Critical couplings of the truncated Coulomb potential in four dimensions, from Birman–Schwinger traces

In the continuum in four dimensions, H = −∇² − g v(r) (ħ = 1, mass ½), with v(r) = 1/r for r < 1 and v = 0 beyond. Bound states with ℓ = 0 appear at couplings g₁ < g₂ < …. Bound the first two from the sums Tₙ = Σⱼ gⱼ⁻ⁿ, then repeat for ℓ = 1 and for ℓ = 2.

Bounds are rounded outwards (lower ones down, upper ones up). Percentages come from the printed numbers.

At zero energy the radial function is f, with f″ + 3f′/r = −g v f and f(0) = 1. It joins 1/r² at r = 1 when the Jost function D(g) = f(1) + f′(1)/2 vanishes. In f = Σ(−g)ⁿfₙ, with f₀ = 1, the step from v fₙ to fₙ₊₁ turns r^p into r^(p+2)/((p + 2)(p + 4)). With D = Σ(−g)ⁿdₙ, so that dₙ₊₁ = ∫₀¹ r v fₙ dr/2:

v f₀ = 1/r
f₁ = r/3
d₁ = 1/2 = 0.5
v f₁ = 1/3
f₂ = r²/24
d₂ = 1/12 ≈ 0.08333333
v f₂ = r/24
f₃ = r³/360
d₃ = 1/144 ≈ 0.006944444
v f₃ = r²/360
f₄ = r⁴/8640
d₄ = 1/2880 ≈ 0.0003472222
d₅ = 1/86400, d₆ = 1/3628800

Decimals are shown rounded, and later steps use unrounded values. D is the determinant Π(1 − g/gⱼ) of a positive kernel, so T₁ = d₁, T₂ = d₁T₁ − 2d₂, and so on by Newton's identities:

T₂ = 1/4 − 1/6 = 1/12 ≈ 0.08333333
T₃ = 1/24 − 1/24 + 1/48 = 1/48 ≈ 0.02083333
T₄ = 1/96 − 1/144 + 1/288 − 1/720 = 1/180 ≈ 0.005555556
T₅ ≈ 0.001504630, T₆ ≈ 0.0004092262

Positivity means Tₙ^(−1/n) < g₁ < Tₙ₋₁/Tₙ. By Bonferroni's inequalities, the first zero of D cut off at order n is a lower bound for odd n and an upper one for even n. A validated node count gives 3.670492 < g₁ < 3.670493, and brackets give each printed bound's relative error, from the middle of that interval.

n | Tₙ^(−1/n) | Tₙ₋₁/Tₙ | zero at order n
1 | 2.00 (46%) | none | 2.00 (46%)
2 | 3.46 (5.7%) | 6.00 (63%) | none
3 | 3.634 (0.99%) | 4.00 (9.0%) | 3.34 (9.0%)
4 | 3.6628 (0.21%) | 3.750 (2.2%) | 3.743 (2.0%)
5 | 3.6687 (0.049%) | 3.693 (0.61%) | 3.6647 (0.16%)
6 | 3.67005 (0.012%) | 3.6768 (0.17%) | 3.67088 (0.011%)

Four traces also define a 2×2 Ritz problem, (T₁ − gT₂)(T₃ − gT₄) = (T₂ − gT₃)², or g² − 36g + 120 = 0. Its roots G₁ ≈ 3.71714 and G₂ ≈ 32.283 give g₁ ≤ 3.718, 1.7 times closer than T₃/T₄, and g₂ ≤ 32.3. Taking G₂⁻⁴ ≈ 9.21×10⁻⁷ out of T₄ raises that trace's bound from 3.66284 to g₁ ≥ 3.66299, which removes 2.0% of its error. Taking G₁⁻² ≈ 0.072374 out of T₂ gives g₂ ≥ 9.5, which is 23% below the node count's g₂ ≈ 12.305.

For ℓ = 1, the divisor is (p + 2)(p + 6) and D = f(1) + f′(1)/4:
v f₀ = 1/r
f₁ = r/5
d₁ = 1/4 = 0.25
v f₁ = 1/5
f₂ = r²/60
d₂ = 1/40 = 0.025
v f₂ = r/60
f₃ = r³/1260
d₃ = 1/720 ≈ 0.001388889
v f₃ = r²/1260
f₄ = r⁴/40320
d₄ = 1/20160 ≈ 0.00004960317
T₂ = 1/16 − 1/20 = 1/80 = 0.0125
T₃ = 1/320 − 1/160 + 1/240 = 1/960 ≈ 0.001041667
T₄ = 1/3840 − 1/3200 + 1/2880 − 1/5040 = 13/134400 ≈ 0.00009672619
Then g² − 90g + 840 = 0, so 10.084 ≤ g₁ ≤ 10.58 and, from T₃, 17.2 ≤ g₂ ≤ 79.5.

For ℓ = 2, the divisor is (p + 2)(p + 8) and D = f(1) + f′(1)/6:
v f₀ = 1/r
f₁ = r/7
d₁ = 1/6 ≈ 0.1666667
v f₁ = 1/7
f₂ = r²/112
d₂ = 1/84 ≈ 0.01190476
v f₂ = r/112
f₃ = r³/3024
d₃ = 1/2016 ≈ 0.0004960317
v f₃ = r²/3024
f₄ = r⁴/120960
d₄ = 1/72576 ≈ 0.00001377866
T₂ = 1/36 − 1/42 = 1/252 ≈ 0.003968254
T₃ = 1/1512 − 1/504 + 1/672 = 1/6048 ≈ 0.0001653439
T₄ = 1/36288 − 1/21168 + 1/12096 − 1/18144 = 1/127008 ≈ 7.873520×10⁻⁶
Then g² − 168g + 3024 = 0, so 18.87 ≤ g₁ ≤ 20.6 and, from T₃, 27.2 ≤ g₂ ≤ 148.

In these two cases node counts give g₁ ≈ 10.177 and 19.235, and g₂ ≈ 23.819 and 38.060, so g₂/g₁ goes from 3.35 to 2.34 and 1.98. Bargmann's 1/T₁ now falls short of g₁ by 61% and 69%, and T₂^(−1/2) by 12% and 17%. These intervals don't order the second ℓ = 0 level and the first ℓ = 2 level, which the node count puts at g ≈ 12.305 and 19.235.